Temple's bound for Be₂H₄¹¹⁺ as a piece of the body-centred cubic lattice

Nuclei 1–6, of charges 1, 1, 4, 4, 1, 1, are fixed at (0,1,1), (1,0,0), (2,1,1), (3,2,0), (3,4,0) and (4,3,1), in units of 1/√3. An electron in ℝ³, at distances r₁, …, r₆ from them, has H = −½Δ − 1/r₁ − 1/r₂ − 4/r₃ − 4/r₄ − 1/r₅ − 1/r₆ in atomic units. We enclose its ground energy E from a trial function's mean ⟨H⟩ and variance σ².

Bounds are rounded outwards (lower ones down, upper ones up), and gaps come from the printed numbers. Each basis's ⟨H⟩ and Eckart's numerator are rounded up, and ρ and Eckart's denominator down.

The point group C₂ makes the sites within {1,5}, {2,6} and {3,4} equivalent. The distances, which the sums use unrounded, are
site | to 1 | to 2 | to 3 | to 4 | to 5 | to 6 | others' charge/distance, summed | ⟨H⟩ in its 1s orbital
1 | 0 | 1 | 1.15 | 1.91 | 2.52 | 2.58 | 7.34 | −6.68
2 | 1 | 0 | 1 | 1.63 | 2.58 | 2.52 | 8.23 | −7.12
3 | 1.15 | 1 | 0 | 1 | 1.91 | 1.63 | 7.00 | −15.0

The ground state has no node, so the group leaves it unchanged, and all trial functions below are invariant too. If ρ is at most the next level of that symmetry, then ⟨(H−E)(H−ρ)⟩ ≥ 0, so E ≥ ⟨H⟩ − σ²/(ρ − ⟨H⟩) once ⟨H⟩ < ρ. Birman–Schwinger with N Sturmian shells on each of the 6 sites and a bounded tail certifies these floors under the first three such levels:
N | lowest | second | third | time
2 | −22.5 | −12.3 | −11.8 | 50 ms
4 | −17.1 | −8.97 | −8.65 | 60 ms
6 | −16.2 | −8.56 | −7.92 | 0.2 s
8 | −16.0 | −8.52 | −7.85 | 0.9 s
10 | −15.84 | −8.501 | −7.836 | 3.8 s
So take ρ = −8.51.

As a first trial function u, add up
e^(−1.2rᵢ²) + 10e^(−6rᵢ²) + 9e^(−40rᵢ²) for i = 3,4.
With T = −½Δ and V = T − H, normalized u has ⟨T⟩ = 7.91, ⟨V⟩ = 23.34, ‖Tu‖² = 243.1, 2⟨Tu,Vu⟩ = 711.4 and ⟨V²⟩ = 776.3. So ⟨H⟩ is in [−15.44, −15.43] and σ² = ‖Hu‖² − ⟨H⟩² ≈ 243.1 − 711.4 + 776.3 − 238.2, from unrounded integrals, is at most 69.9, which gives E ≥ −15.44 − 69.9/6.92 ≥ −25.6.

Now give each site Gaussians with exponents 0.3×2.5ʲ, j = 0–31 for s, 1–10 for p, 1–6 for d and 2–4 for f, and keep their combinations of that symmetry; the interval integrals take 14 s. Temple uses the Ritz vector, and Lehmann's bound is Temple's maximized over the basis, which grows in j or in angular momentum, whichever gives the smaller σ². The split is the percentage of σ² within 0.03 of a site, from 0.03 to 0.3, and beyond 0.3 (uncertified).
basis | size | ⟨H⟩ | σ² ≤ | split | Temple | Lehmann | its gap/(−E)
s, j≤3 | 12 | −14.74 | 58.6 | 34/55/11 | −24.2 | −19.0 | 27%
s, j≤6 | 21 | −15.57 | 48.7 | 83/15/2 | −22.5 | −18.4 | 18%
s, j≤10 | 33 | −15.60 | 11.1 | 87/3/10 | −17.2 | −16.8 | 7.6%
s, j≤15 | 48 | −15.602 | 2.32 | 44/10/46 | −15.93 | −15.91 | 2.0%
sp, j≤15 | 138 | −15.717 | 1.18 | 84/3/13 | −15.89 | −15.87 | 0.97%
sp, j≤20 | 153 | −15.7173 | 0.291 | 38/11/51 | −15.758 | −15.751 | 0.21%
spd, j≤20 | 243 | −15.7231 | 0.120 | 86/3/11 | −15.740 | −15.739 | 0.10%
spd, j≤25 | 258 | −15.72313 | 0.0280 | 41/11/48 | −15.7271 | −15.7264 | 0.021%
spdf, j≤25 | 321 | −15.72339 | 0.0125 | 83/3/14 | −15.7252 | −15.7251 | 0.011%
spdf, j≤31 | 339 | −15.723399 | 0.00284 | 26/12/62 | −15.72380 | −15.72374 | 0.0022%
In the last row Temple's bound is 0.00284/7.21 ≈ 0.00039 under ⟨H⟩, and beats the Sturmian floor −15.84.

Raising the top exponent from 2861 to 279397 divides σ² by 4.8 and lifts Temple's bound by 1.3, while the unrounded ⟨H⟩ moves by 0.0001. A missing cusp costs variance in proportion to (charge × ψ)² at the site. The best ψ has |ψ| = 0.029 at {1,5}, |ψ| = 0.064 at {2,6} and |ψ| = 3.0 at {3,4}, which, counting every site, predicts shares of <1%, <1% and 100%; within 0.03 of the sites, the row s, j≤10 has <1%, <1% and 100%. In the row s, j≤3, Lehmann's vector cuts Temple's error, measured from −15.723399, 2.6-fold although only 52% of it is the wanted state; 5% is the last row's second Ritz state, at −8.49.

Leaving out some of the 339 functions moves the two unrounded bounds as follows:
left out | ⟨H⟩ rises by | Lehmann falls by
j>10 | 0.00013 | 0.54
exponents up to 0.75 | 4.7×10⁻⁵ | 6.3×10⁻⁵
p | 0.025 | 0.027
d | 0.0048 | 0.010
f | 0.00027 | 0.0013
those on {1,5} | 3.4×10⁻⁵ | 0.00012
those on {2,6} | 0.00016 | 0.00072
those on {3,4} | 2.1 | 2.7

With ρ = −12.3 from N = 2, Temple's last gap would be 0.00083 in place of 0.00039. Ignoring symmetry, ρ couldn't exceed the first excited level, about −14.15 (uncertified), which would widen the gap at least 4.5-fold. Lehmann's method with two levels under ρ = −7.84 gives E ≥ −15.72371. Its floor for the second level of this symmetry, with the second Ritz value, puts that level in [−8.4956, −8.4898], which is [7.2277, 7.2340] above E. By Eckart's inequality, at most (⟨H⟩ − E)/(ρ − E) ≤ 0.00032/7.21 ≤ 4.5×10⁻⁵ of the last Ritz vector's squared norm lies outside the true state. Altogether −15.72371 ≤ E ≤ −15.723399.